Casimir bounds for Mn₄Ni₄ as a pair of butterflies linked at the wing tips

Sites 1, 2, 5, 6 are Mn²⁺ (s = 5/2); sites 3, 4, 7, 8 are Ni²⁺ (s = 1). H = Σ J Sᵢ·Sⱼ over 12 bonds (model values, cm⁻¹):
J = 12 on 3–7, 4–8
J = 8 on 1–3, 1–4, 2–3, 2–4, 5–7, 5–8, 6–7, 6–8
J = 4 on 1–2, 5–6
Bound E₀, the lowest of its 104,976 energies, by splitting H into solvable pieces.

Bounds are rounded outwards (lower ones down, upper ones up). Gaps, the slack and its shares come from the printed numbers.

If H is a sum of pieces, E₀ is at least the sum of their lowest eigenvalues. S(A) sums the spins on the sites A, so S(A)² = Σ s(s+1) + 2Σ Sᵢ·Sⱼ. Two such spins of sizes a and b, coupled to c (written a ⊗ b → c), have S(A)·S(B) = [c(c+1) − a(a+1) − b(b+1)]/2. Images are under the 16 symmetries generated by (5 6), (3 4)(7 8), (1 2) and (1 5)(2 6)(3 7)(4 8).

Minimizing each bond, E₀ ≥ −2×4×(5/2)×(5/2 + 1) − 8×8×1×(5/2 + 1) − 2×12×1×(1 + 1) = −342. That would need S₁·S(2,3,4) = −8.75 − 2×3.5 = −15.75, below its minimum −13.75.

A star is a site with some of its neighbours. A linear program shares the couplings among stars:
  2 S₁·S(2,3,4) ≥ −2×(5/2)×(9/2 + 1) = −27.5; likewise S₂·S(1,3,4), S₅·S(6,7,8) and S₆·S(5,7,8)
  6 S₃·S(1,2,7) ≥ −6×1×(6 + 1) = −42; likewise S₄·S(1,2,8), S₇·S(3,5,6) and S₈·S(4,5,6)
Pairs in several pieces get their full J: 2×2 = 4 on 1–2; 6 + 2 = 8 on 1–3; 2×6 = 12 on 3–7 (and pairs equivalent by symmetry). So E₀ ≥ −4×27.5 − 4×42 = −278. No weights do better: ⟨Sᵢ·Sⱼ⟩ = −7.75 on 1–2, 5–6; −3 on 1–3, 1–4, 2–3, 2–4, 5–7, 5–8, 6–7, 6–8; −1 on 3–7, 4–8 obeys all such inequalities at this energy. But it makes S(1,2,3)² = 19.5 + 2×(−7.75 − 2×3) = −8, below its minimum 0.

Adding triangles:
  6 S₃·S(1,2,7) ≥ −6×1×(6 + 1) = −42; likewise S₄·S(1,2,8), S₇·S(3,5,6) and S₈·S(4,5,6)
  S(1,2,3)² ≥ 0; likewise S(1,2,4)², S(5,6,7)² and S(5,6,8)²
Pairs in several pieces get their full J: 2×2 = 4 on 1–2; 6 + 2 = 8 on 1–3; 2×6 = 12 on 3–7 (and pairs equivalent by symmetry). Subtract the squares' s(s+1) terms, 4×2 + 8×8.75 = 78. So E₀ ≥ −4×42 − 78 = −246. Bicliques such as S(1,2)·S(3,4) gain nothing.

S(A)², S(B)² and S(A)·S(B) commute, so mixed pieces are solvable too, bonded or not:
  6 S₃·S(1,2,7) + 0.6 S(1,2,7)² is least at 1 ⊗ 5 → 4: 6×(−6) + 0.6×30 = −18 [4 images]
  2 S₃·S(1,2) + 0.25 S(1,2)² is least at 1 ⊗ 4 → 3: 2×(−5) + 0.25×20 = −5 [4 images]
  −1.2 S₃·S(5,6) + 0.15 S(5,6)² is least at 1 ⊗ 4 → 5: −1.2×4 + 0.15×20 = −1.8 [4 images]
Pairs in several pieces get their full J: 2×1.2 + 2×0.5 + 2×0.3 = 4 on 1–2; 6 + 2 = 8 on 1–3; 1.2 − 1.2 = 0 on 1–7; 2×6 = 12 on 3–7 (and pairs equivalent by symmetry). Subtract the squares' s(s+1) terms, 2.4×2 + 8×8.75 = 74.8. So E₀ ≥ −4×18 − 4×5 − 4×1.8 − 74.8 = −174.

Any state's mean energy bounds E₀ from above. A collinear state with 3, 4, 5, 6 down frustrates 1–2, 5–6 and gives −8×20 − 2×12 + 2×25 = −134. In a coupled state Sᵢ acts as gᵢS(A) (projection theorem), with g = 1 at first. Joining A to B adds the energy K times the product S(A)·S(B), where K = Σ J gᵢgⱼ over the bonds between them:
  S₁ with S₂, 5/2 ⊗ 5/2 → 4: product (20 − 8.75 − 8.75)/2 = 1.25, K = 4, energy 5; g scales by 1/2 and 1/2.
  S₅ with S₆, 5/2 ⊗ 5/2 → 4: product (20 − 8.75 − 8.75)/2 = 1.25, K = 4, energy 5; g scales by 1/2 and 1/2.
  S(1,2) with S₇, 4 ⊗ 1 → 5: product (30 − 20 − 2)/2 = 4, K = 0, energy 0; g scales by (20 + 4)/30 = 4/5 and 1/5.
  S₄ with S(5,6), 1 ⊗ 4 → 5: product (30 − 2 − 20)/2 = 4, K = 0, energy 0; g scales by (2 + 4)/30 = 1/5 and 4/5.
  S(4,5,6) with S₈, 5 ⊗ 1 → 4: product (20 − 30 − 2)/2 = −6, K = 12×(1/5) + 2×8×(2/5) = 8.8, energy −52.8; g scales by (30 − 6)/20 = 6/5 and −1/5.
  S₃ with S(4,5,6,8), 1 ⊗ 4 → 5: product (30 − 2 − 20)/2 = 4, K = 0, energy 0; g scales by (2 + 4)/30 = 1/5 and 4/5.
  S(1,2,7) with S(3,4,5,6,8), 5 ⊗ 5 → 0: product (0 − 30 − 30)/2 = −30, K = 2×8×(1/5)×(2/5) + 2×8×(24/125)×(2/5) + 12×(1/5)×(1/5) + 2×8×(1/5)×(48/125) = 4.2176, energy −126.528.
So E₀ ≤ 2×5 − 52.8 − 126.528 = −169.328, with S = 0.

method | certified E₀ | relative gap to −171.88
12 bonds | ≥ −342.00 | 99.0%
+ 32 stars | ≥ −278.00 | 62%
+ 4 triangles | ≥ −246.00 | 43%
+ 2 bicliques | ≥ −246.00 | 43%
12 pieces as above | ≥ −174.00 | 1.2%
SDP, ⟨O†O⟩ ≥ 0 for O linear in the spins (7 moments, <0.1 s) | ≥ −246.01 | 43%
SDP, O quadratic (67 moments, 0.1 s) | ≥ −172.67 | 0.46%
collinear | ≤ −134.00 | 22%
coupled | ≤ −169.32 | 1.5%
matrix-product state (9 multiplets kept, S = 0, 1 s) | ≤ −171.88 | 0

Uncertified ⟨Sᵢ·Sⱼ⟩, averaged over images, in the matrix-product state (coupled state in brackets): 1.25 (1.25) on 1–2, −2.43 (−2.35) on 1–3, −1.11 (−1.20) on 3–7. The last split's slack, −171.88 + 174 = 2.12, divides among its pieces by how far their means in that state (from unrounded correlations) exceed their minima:
piece | mean | minimum | share with images
2 S₃·S(1,2) + 0.25 S(1,2)² | −4.707 | −5 | 55%
−1.2 S₃·S(5,6) + 0.15 S(5,6)² | −1.617 | −1.8 | 35%
6 S₃·S(1,2,7) + 0.6 S(1,2,7)² | −17.947 | −18 | 10%